Ising chain, with J₁, J₃ and h

An infinite chain has spins σ = ±1. The energy is the sum over i of w = J₁σᵢ₋₁σᵢ + J₃σᵢ₋₃σᵢ − hσᵢ. Bound the least energy per site, E₀, over all sequences, for (J₁, J₃, h) = (−8, 7, 2), (1, 5, 14), (−3, 3, 4) and (3, 1, 8).

A sequence is a walk v → v′ on 8 states, the last three symbols, and w(x) is the cost of appending x. For any function u, u(v′) − u(v) telescopes, so E₀ ≥ min [w + u(v′) − u(v)] over all steps. Any cycle's mean cost is an upper bound, and the best u reaches the minimum mean cycle.

For (−8, 7, 2), no step is cheaper than appending + to −++, so E₀ ≥ −8 − 7 − 2 = −17. Howard's policy iteration chooses one step p from each state, at first the cheapest. It keeps the best cycle, reroutes the states that miss it, and solves u(v) = w − (cycle mean) + u(v′) along p. The next round takes the steps of least w + u(v′). The table gives each round's p, after rerouting, and its u.

v | w(+) | w(−) | p₁ | u₁ | p₂ | u₂ | p₃ | u₃ | p₄ | u₄
+++ | −3 | 3 | + | 0 | − | 42/5 | − | 0 | − | 0
++− | 13 | −13 | − | −46 | − | 0 | − | −38/3 | − | −38/3
+−+ | −3 | 3 | + | −14 | + | 124/5 | − | 14 | + | −2/3
+−− | 13 | −13 | − | −36 | − | 38/5 | − | −28/3 | − | −28/3
−++ | −17 | 17 | + | −14 | − | 112/5 | + | −22/3 | + | −22/3
−+− | −1 | 1 | + | −12 | − | 14 | − | 4/3 | − | 4/3
−−+ | −17 | 17 | + | −28 | + | 54/5 | + | −44/3 | + | −44/3
−−− | −1 | 1 | + | −26 | + | 76/5 | + | −6 | + | −6

Gaps are relative to the full range of the energy per site, from the minimum to the maximum mean cycle, 20.
Round 1: repeating (+) gives E₀ ≤ −3. The worst step, +++ → ++−, gives E₀ ≥ 3 − 46 = −43, a gap of 200%.
Round 2: repeating (−−++−) gives E₀ ≤ −27/5. The worst step, −++ → +++, gives E₀ ≥ −17 + 42/5 − 112/5 = −31, a gap of 128%.
Round 3: repeating (−−−+++) gives E₀ ≤ −29/3. The worst step, +−+ → −++, gives E₀ ≥ −3 − 22/3 − 14 = −73/3, a gap of 73%.
Round 4: repeating (−−−+++) gives E₀ ≤ −29/3. Take u = u₄. Then no excess Δ = w + u(v′) − u(v) + 29/3 is negative:

v | u | Δ(+) | Δ(−)
+++ | 0 | 20/3 | 0
++− | −38/3 | 104/3 | 0
+−+ | −2/3 | 0 | 44/3
+−− | −28/3 | 52/3 | 0
−++ | −22/3 | 0 | 64/3
−+− | 4/3 | 20/3 | 0
−−+ | −44/3 | 0 | 128/3
−−− | −6 | 0 | 32/3

Δ vanishes along −−− → −−+ → −++ → +++ → ++− → +−− → −−−, which repeats (+++−−−), so E₀ = (J₁ − 3J₃)/3 = −29/3. No other cycle ties. A cheapest fault, …(+++−−−) ++++−−− (+++−−−)…, pays 20/3 on +++ → +++. Now vary h ≥ 0 alone. As E₀ is concave, certificates at the crossings and limits (not shown) prove the whole table.

a ground state | E₀ | range
(+++−−−) | −29/3 | 0 ≤ h ≤ 26/3
(+) | −1 − h | h ≥ 26/3

For (1, 5, 14), no step is cheaper than appending + to −+−, so E₀ ≥ −1 − 5 − 14 = −20.

v | w(+) | w(−) | p₁ | u₁
+++ | −8 | 8 | + | 0
++− | −10 | 10 | + | −12
+−+ | −8 | 8 | + | −10
+−− | −10 | 10 | + | −22
−++ | −18 | 18 | + | −10
−+− | −20 | 20 | + | −22
−−+ | −18 | 18 | + | −20
−−− | −20 | 20 | + | −32

Round 1: repeating (+) gives E₀ ≤ −8. Take u = u₁. Then no excess Δ = w + u(v′) − u(v) + 8 is negative:

v | u | Δ(+) | Δ(−)
+++ | 0 | 0 | 4
++− | −12 | 0 | 8
+−+ | −10 | 0 | 4
+−− | −22 | 0 | 8
−++ | −10 | 0 | 24
−+− | −22 | 0 | 28
−−+ | −20 | 0 | 24
−−− | −32 | 0 | 28

Δ vanishes along +++ → +++, which repeats (+), so E₀ = J₁ + J₃ − h = −8. No other cycle ties. A cheapest fault, …(+) −+++ (+)…, pays 4 on +++ → ++−. Now vary h ≥ 0 alone.

a ground state | E₀ | range
(+−) | −6 | 0 ≤ h ≤ 12
(+) | 6 − h | h ≥ 12

For (−3, 3, 4), no step is cheaper than appending + to −++, so E₀ ≥ −3 − 3 − 4 = −10.

v | w(+) | w(−) | p₁ | u₁
+++ | −4 | 4 | + | 0
++− | 2 | −2 | − | −8
+−+ | −4 | 4 | + | −6
+−− | 2 | −2 | − | −10
−++ | −10 | 10 | + | −6
−+− | −4 | 4 | + | −6
−−+ | −10 | 10 | + | −12
−−− | −4 | 4 | + | −12

Round 1: repeating (+) gives E₀ ≤ −4. Take u = u₁. Then no excess Δ = w + u(v′) − u(v) + 4 is negative:

v | u | Δ(+) | Δ(−)
+++ | 0 | 0 | 0
++− | −8 | 8 | 0
+−+ | −6 | 0 | 8
+−− | −10 | 4 | 0
−++ | −6 | 0 | 12
−+− | −6 | 0 | 4
−−+ | −12 | 0 | 20
−−− | −12 | 0 | 8

Δ vanishes along +++ → +++, which repeats (+), so E₀ = J₁ + J₃ − h = −4. Other cycles, such as (+++−−−), have no excess either. In all, 7 steps on 6 states lie on such cycles. The largest eigenvalue of their adjacency matrix is the root 1.2852 of x⁶ − x⁵ − 1, whose logarithm, 0.251, is the residual entropy per site. Now vary h ≥ 0 alone.

a ground state | E₀ | range
(+++−−−) | −4 | 0 ≤ h ≤ 4
(+) | −h | h ≥ 4

For (3, 1, 8), no step is cheaper than appending + to −+−, so E₀ ≥ −3 − 1 − 8 = −12.

v | w(+) | w(−) | p₁ | u₁
+++ | −4 | 4 | + | 0
++− | −10 | 10 | + | −8
+−+ | −4 | 4 | + | −2
+−− | −10 | 10 | + | −10
−++ | −6 | 6 | + | −2
−+− | −12 | 12 | + | −10
−−+ | −6 | 6 | + | −4
−−− | −12 | 12 | + | −12

Round 1: repeating (+) gives E₀ ≤ −4. Take u = u₁. Then no excess Δ = w + u(v′) − u(v) + 4 is negative:

v | u | Δ(+) | Δ(−)
+++ | 0 | 0 | 0
++− | −8 | 0 | 12
+−+ | −2 | 0 | 0
+−− | −10 | 0 | 12
−++ | −2 | 0 | 4
−+− | −10 | 0 | 16
−−+ | −4 | 0 | 4
−−− | −12 | 0 | 16

Δ vanishes along +++ → +++, which repeats (+), so E₀ = J₁ + J₃ − h = −4. Other cycles, such as (+−) and (+++−), have no excess either. In all, 7 steps on 5 states lie on such cycles. The largest eigenvalue of their adjacency matrix is the root 1.5129 of x⁴ − x³ − x² + x − 1, whose logarithm, 0.414, is the residual entropy per site. Now vary h ≥ 0 alone.

a ground state | E₀ | range
(+−) | −4 | 0 ≤ h ≤ 8
(+) | 4 − h | h ≥ 8